Three-index conditions on a few orbitals: SiCP with Si–C at 3.5 Å, (9e, 9o)

The model geometry is linear, with these bond lengths in Å: Si–C 1.77; C–P 1.59. From there Si–C is set to 3.5 Å, the pieces moving rigidly. H is the Coulomb Hamiltonian of 9 electrons in the 9 natural orbitals of a ²B₂ CASSCF/cc-pVDZ solution, with 13 inner orbitals (9 a₁, 2 b₁, 2 b₂) kept full. This finite model is defined by its integrals in double precision, and its lower bounds say nothing about the continuum.

Orbitals (C2v labels; main atomic weights):
1 (a₁): Si 3sσ
2 (b₁), 3 (b₂): π(C–P); P 3p 52%, C 2p 47%
4 (a₁): σ(Si–C); C 2p 40%, Si 3p 38%
5 (b₂): Si 3pπ
6 (a₁): σ*(Si–C); Si 3p 60%, C 2p 25%
7 (b₂), 8 (b₁): π*(C–P); C 2p 53%, P 3p 47%
9 (b₁): Si 3pπ

The determinant Φ with occupations |222210000⟩ and unpaired spins up lies at −667.2382 hartree. E is H's lowest doublet eigenvalue, in millihartree (mEh) from there, and −E will be called the correlation energy. On which orbitals must T1 and T2′ be imposed to mend the DQG lower bound?

Energy bounds are rounded outwards (lower ones down, upper ones up). The gaps and percentages that follow come from the printed numbers.

⟨H⟩ is linear in the one- and two-electron density matrices (the moments), so its minimum under conditions that every state obeys is a lower bound, here certified in interval arithmetic. The minimizing moments are called the optimum. With annihilators a, occupations n = a†a and their total N, ⟨B†B⟩ ≥ 0 for any linear combination B of monomials aa (D), a†a† (Q) or a†a (G). For aaa (T1) or a†aa (T2), the three-electron terms cancel in ⟨B†B + BB†⟩ ≥ 0. T2′ is ⟨B†B + CC†⟩ ≥ 0, where C is of type a†aa and B adds single annihilators to it. With S_z = S = 1/2, the sum rules are ⟨X(N↑ − 5)⟩ = ⟨X(N↓ − 4)⟩ = ⟨XS₊⟩ = 0 for X = 1 or a†a.

Full CI (2,212 ²B₂ functions) gives a state Ψ with the leading weights |222210000⟩ 0.679, |222012000⟩ 0.122, |222111000⟩ 0.049, |211210110⟩ 0.021, |202210020⟩ 0.021, |220210200⟩ 0.021 and occupations 1.957, 1.885, 1.885, 1.620, 1.000, 0.378, 0.116, 0.116, 0.044. Ψ proves E ≤ −172.301 and is numerically exact, so a lower bound's gap to that is its own slack. DQG gives E ≥ −193.5 in 1.1 s, a gap of 21.199 mEh, or 12% of the correlation energy.

Restricted to k orbitals, T1 and T2′ are matrices with one row for each operator, or C(2k,3) + 2k C(2k,2) + 2k rows. The DQG optimum, with (uncertified) occupations 1.935, 1.844, 1.845, 1.624, 0.997, 0.397, 0.136, 0.135, 0.088, violates them by over 10⁻⁵ on 21 of the 36 pairs, 81 of the 84 triples and 126 of the 126 quadruples of orbitals. An eigenvalue is the least value of a condition's mean square over B with coefficients of norm 1. Each line below adds the conditions on one of the most violated sets to DQG, or on all sets of a size at once, as separate matrices.
orbitals | rows | lowest eigenvalue | E ≥ | DQG gap closed
{1,5} | 32 | −0.014 | −192.9 | 2.8%
{5,9} | 32 | −0.014 | −193.3 | 0.9%
{4,6,7} | 116 | −0.018 | −193.2 | 1.4%
{5,7,9} | 116 | −0.018 | −193.3 | 0.9%
{1,4,5} | 116 | −0.017 | −192.5 | 4.7%
{3,4,6,7} | 288 | −0.035 | −190.24 | 15%
{2,4,6,8} | 288 | −0.035 | −190.33 | 15%
{4,5,6,7} | 288 | −0.023 | −193.0 | 2.4%
{1,4,6,9} | 288 | −0.022 | −190.16 | 16%
all pairs | 1152 | – | −192.19 | 6.2%

Now grow the best of those quadruples, 1 [Si 3sσ], 4 [σ(Si–C)], 6 [σ*(Si–C)] and 9 [Si 3pπ], by adding each time the orbital that exposes the lowest eigenvalue. The DQG optimum violates T1 on the set. For B = a₉↑a₆↑a₁↑ (braces are anticommutators), {B†, B} = n₁↑n₆↑n₉↑ + (1−n₁↑)(1−n₆↑)(1−n₉↑) = 1 − n₁↑ − n₆↑ − n₉↑ + n₁↑n₆↑ + n₁↑n₉↑ + n₆↑n₉↑ has the rounded mean 0.000 in Ψ, but −0.016 in that optimum.
The DQG optimum violates T2′ on the set. For B = a†₄↑a₉↓a₁↓, {B†, B} = n₁↓(1−n₄↑)n₉↓ + (1−n₁↓)n₄↑(1−n₉↓) = n₄↑ − n₁↓n₄↑ + n₁↓n₉↓ − n₄↑n₉↓ has the mean 0.002 in Ψ, but −0.012 in that optimum. With 288 rows on {1,4,6,9} (1.3 s), E ≥ −190.16: 16% of the DQG gap is closed.

Adding orbital 2, 3, 5, 7 or 8 would expose an eigenvalue of −0.014, −0.0082, −0.027, −0.017 or −0.020, so 5 [Si 3pπ] is next. The previous optimum violates T1 on the enlarged set. For B = a₆↑a₅↓a₅↑, {B†, B} = n₅↑n₅↓n₆↑ + (1−n₅↑)(1−n₅↓)(1−n₆↑) = 1 − n₅↑ − n₅↓ − n₆↑ + n₅↑n₅↓ + n₅↑n₆↑ + n₅↓n₆↑ has the rounded mean 0.000 in Ψ, but −0.015 in that optimum.
The previous optimum violates T2′ on the enlarged set. For B = a†₄↓a₅↓a₅↑, {B†, B} = (1−n₄↓)n₅↑n₅↓ + n₄↓(1−n₅↑)(1−n₅↓) = n₄↓ − n₄↓n₅↑ − n₄↓n₅↓ + n₅↑n₅↓ has the rounded mean 0.000 in Ψ, but −0.014 in that optimum. With 580 rows on {1,4,5,6,9} (1.5 s), E ≥ −188.55: 23% of the DQG gap is closed.

Adding orbital 2, 3, 7 or 8 would expose an eigenvalue of −0.019, −0.020, −0.019 or −0.017, so 3 [π(C–P)] is next. The previous optimum violates T1 on the enlarged set. Take B₁ = a₆↑a₅↓a₃↑ and B₂ = a₆↑a₅↓a₅↑.
rounded mean of | Ψ | optimum
{B₁†, B₁} = n₃↑n₅↓n₆↑ + (1−n₃↑)(1−n₅↓)(1−n₆↑) = 1 − n₃↑ − n₅↓ − n₆↑ + n₃↑n₅↓ + n₃↑n₆↑ + n₅↓n₆↑ | 0.0753 | 0.0777
{B₂†, B₂} = n₅↑n₅↓n₆↑ + (1−n₅↑)(1−n₅↓)(1−n₆↑) | 0.0001 | 0.0007
{B₁†, B₂} = [n₅↓n₆↑ − (1−n₅↓)(1−n₆↑)]a†₃↑a₅↑ = −(1 − n₅↓ − n₆↑)a†₃↑a₅↑ | 0.0008 | 0.0152
In the last column the cross term's size exceeds the Cauchy–Schwarz limit √(0.0777×0.0007) = 0.0074. For B = B₁ − 4B₂, ⟨B†B + BB†⟩ = 0.0777 + 16×0.0007 − 8×0.0152 = −0.0327, against 0.0705 in Ψ.
The previous optimum violates T2′ on the enlarged set. For B = a†₃↓a₉↓a₁↑, {B†, B} = n₁↑(1−n₃↓)n₉↓ + (1−n₁↑)n₃↓(1−n₉↓) = n₃↓ − n₁↑n₃↓ + n₁↑n₉↓ − n₃↓n₉↓ has the mean 0.001 in Ψ, but −0.004 in that optimum. With 1,024 rows on {1,3,4,5,6,9} (2.1 s), E ≥ −188.14: 25% of the DQG gap is closed.

Adding orbital 2, 7 or 8 would expose an eigenvalue of −0.024, −0.037 or −0.017, so 7 [π*(C–P)] is next. With 1,652 rows on {1,3,4,5,6,7,9} (3.8 s), E ≥ −184.47: 43% of the DQG gap is closed.

Adding orbital 2 or 8 would expose an eigenvalue of −0.022 or −0.021, so 2 [π(C–P)] is next. With 2,496 rows on {1,2,3,4,5,6,7,9} (7.3 s), E ≥ −183.12: 49% of the DQG gap is closed.

Orbital 8 [π*(C–P)] comes last. With 3,588 rows on {1,2,3,4,5,6,7,8,9} (18 s), E ≥ −174.161: 91% of the DQG gap is closed, and 1.860 mEh (1.1% of the correlation energy) is left.

So 8 of the 9 orbitals, with 70% of the rows, bring 54% of what all 9 gain.